Where are the electrons of No¹⁵⁺?

The nobelium ion No¹⁵⁺ has 87 electrons and a fixed nucleus, with H = Σᵢ(−½∇ᵢ² − 102/rᵢ) + W (continuum, nonrelativistic, atomic units), where W sums 1/rᵢⱼ over 3741 pairs. Let n count the electrons within R of the nucleus. Bound ⟨n⟩ in an exact ground state, of energy E, for R = 0.02, 0.066, 0.17, 0.45 and 1.2 bohr.

Bounds are rounded outwards (lower ones down, upper ones up). The gap and percentages come from the printed numbers.

The Hartree–Fock determinant [Xe] 4f¹⁴ 5d¹⁰ 5f⁹ ⁶H° gives E ≤ −32722. So for any number t, a lower bound L on H + tn gives, in the ground state, t⟨n⟩ ≥ L − E ≥ L + 32722. Smearing the 87 electrons to Gaussians of width s lowers their repulsion, and their difference from a screening charge (charges q shaped like exp(−r²/a²)) has a positive Coulomb energy. Dropping that square gives Onsager's inequality W ≥ Σᵢu(rᵢ) − D, with u(r) = maxₛ[Σq erf(r/√(a² + s²))/r − 1/(√(2π)s)] and D = ΣΣqq′/√(π(a² + a′²)). That leaves independent electrons, whose lowest levels we add up. At t = 0, (q, a) = (3.2, 0.019), (13.2, 0.068), (34, 0.2), (36.3, 0.56) gives D ≤ 11699.67 (the unrounded sum of self-energies near 215, 1022, 2306, 939 and cross terms near 675, 611, 234, 2397, 958, 2342). At a few radii, with one term for each Gaussian and the smeared electron's self-energy last, adding the terms as rounded:

r | best s | u(r) | screened charge 102 − ru
0.01 | 0.011 | 154 + 215 + 191 + 73 − 36 = 597 | 96.0
0.03 | 0.016 | 97 + 201 + 190 + 73 − 25 = 536 | 85.9
0.1 | 0.034 | 32.0 + 123.7 + 174.8 + 72.2 − 11.7 = 391.0 | 62.9
0.3 | 0.082 | 10.7 + 44.0 + 107.7 + 66.1 − 4.9 = 223.6 | 34.9
1 | 0.31 | 3.20 + 13.20 + 34.00 + 35.31 − 1.29 = 84.42 | 17.6

Lower bounds on the filled levels of −½∇² − 102/r + u are 1s² −4620.25, 2s² −833.34, 2p⁶ −811.68, 3s² −227.38, 3p⁶ −216.02, 3d¹⁰ −194.16, 4s² −69.32, 4p⁶ −63.76, 4d¹⁰ −53.15, 4f¹⁴ −38.25, 5s² −23.82, 5p⁶ −21.44, 5d¹⁰ −17.09, 5f⁹ −11.61, so E ≥ −21509.61 − 11699.67 ≥ −33210. That gap, 488 or 1.5% of the upper bound's size, gets divided by t, so t can't be small, while a large t distorts the atom.

The term tn is a barrier of radius R for t > 0, which bounds the count from below, and a well for t < 0, which bounds it from above. The screening is refitted each time. The table has the best t tried from a round series, and, if that gives information, a smaller and a larger one.

R | t | L | count
0.02 | 1000 | −31241 | ≥ 1.4
0.02 | 2000 | −29462 | ≥ 1.6
0.02 | 5000 | −25520 | ≥ 1.4
0.02 | −1000 | −35390 | ≤ 2.7
0.02 | −2000 | −37825 | ≤ 2.6
0.02 | −5000 | −47451 | ≤ 3.0
0.066 | 200 | −31281 | ≥ 7.2
0.066 | 500 | −28725 | ≥ 7.9
0.066 | 1000 | −25600 | ≥ 7.1
0.066 | −200 | −35333 | ≤ 13.1
0.066 | −500 | −38952 | ≤ 12.5
0.066 | −1000 | −46292 | ≤ 13.6
0.17 | 70 | −31299 | ≥ 20.3
0.17 | 150 | −29313 | ≥ 22.7
0.17 | 300 | −26412 | ≥ 21.0
0.17 | −70 | −35304 | ≤ 36.9
0.17 | −150 | −37982 | ≤ 35.1
0.17 | −300 | −43816 | ≤ 37.0
0.45 | 30 | −31454 | ≥ 42.2
0.45 | 70 | −29438 | ≥ 46.9
0.45 | 150 | −26685 | ≥ 40.2
0.45 | −20 | −34442 | ≤ 86.0
0.45 | −50 | −36427 | ≤ 74.1
0.45 | −100 | −40308 | ≤ 75.9
1.2 | 20 | −31630 | ≥ 54.6
1.2 | 50 | −29726 | ≥ 59.9
1.2 | 100 | −27071 | ≥ 56.5
1.2 | −700 | −94093 | ≤ 87.7 (no information)

For the barrier of height 500 and radius 0.066, (q, a) = (2.8, 0.019), (12.6, 0.079), (35.2, 0.21), (36.2, 0.58) gives D ≤ 10876.71 and, per electron, the lower bounds 1s² −4179.20, 2s² −611.34, 2p⁶ −523.96, 3s² −186.88, 3d¹⁰ −177.46, 3p⁶ −170.67, 4s² −59.54, 4p⁶ −53.80, 4d¹⁰ −48.56, 4f¹⁴ −42.52, 5s² −21.18, 5p⁶ −18.92, 5d¹⁰ −15.98, 5f⁹ −12.48, so H + tn ≥ −17847.98 − 10876.71 ≥ −28725. Hence ⟨n⟩ ≥ (−28725 + 32722)/500 ≥ 7.9.

For the well of depth 500 and radius 0.066, (q, a) = (2.7, 0.017), (16.1, 0.058), (33.4, 0.2), (34.1, 0.55) gives D ≤ 12759.91 and, per electron, the lower bounds 1s² −5053.77, 2p⁶ −1176.11, 2s² −1138.95, 3d¹⁰ −261.15, 3s² −251.78, 3p⁶ −238.50, 4s² −74.16, 4p⁶ −68.44, 4d¹⁰ −67.20, 4f¹⁴ −34.11, 5s² −25.30, 5p⁶ −22.88, 5d¹⁰ −20.62, 6s² −11.60, 5f⁷ −11.15, so H + tn ≥ −26191.99 − 12759.91 ≥ −38952. Hence ⟨n⟩ ≤ (−38952 + 32722)/(−500) ≤ 12.5. Keeping the screening of t = 0 would give only 12.7.

Taking the best rows, and that the count lies between 0 and 87:

R | subshells with ⟨r⟩ < R | determinant's count | certified count | enclosed charge 102 − ⟨n⟩
0.02 | 1s | 2.1 | 1.6 to 2.6 | 99.4 to 100.4
0.066 | 1s 2s 2p | 10.0 | 7.9 to 12.5 | 89.5 to 94.1
0.17 | 1s 2s 2p 3s 3p 3d | 28.2 | 22.7 to 35.1 | 66.9 to 79.3
0.45 | 1s 2s 2p 3s 3p 3d 4s 4p 4d 4f | 59.8 | 46.9 to 74.1 | 27.9 to 55.1
1.2 | 1s 2s 2p 3s 3p 3d 4s 4p 4d 4f 5s 5p 5d 5f | 85.8 | 59.9 to 87.0 | 15.0 to 42.1

The intervals span 48%, 46%, 44%, 45% and 32% of the determinant's counts. On average at most 27.1 electrons lie beyond 1.2 bohr.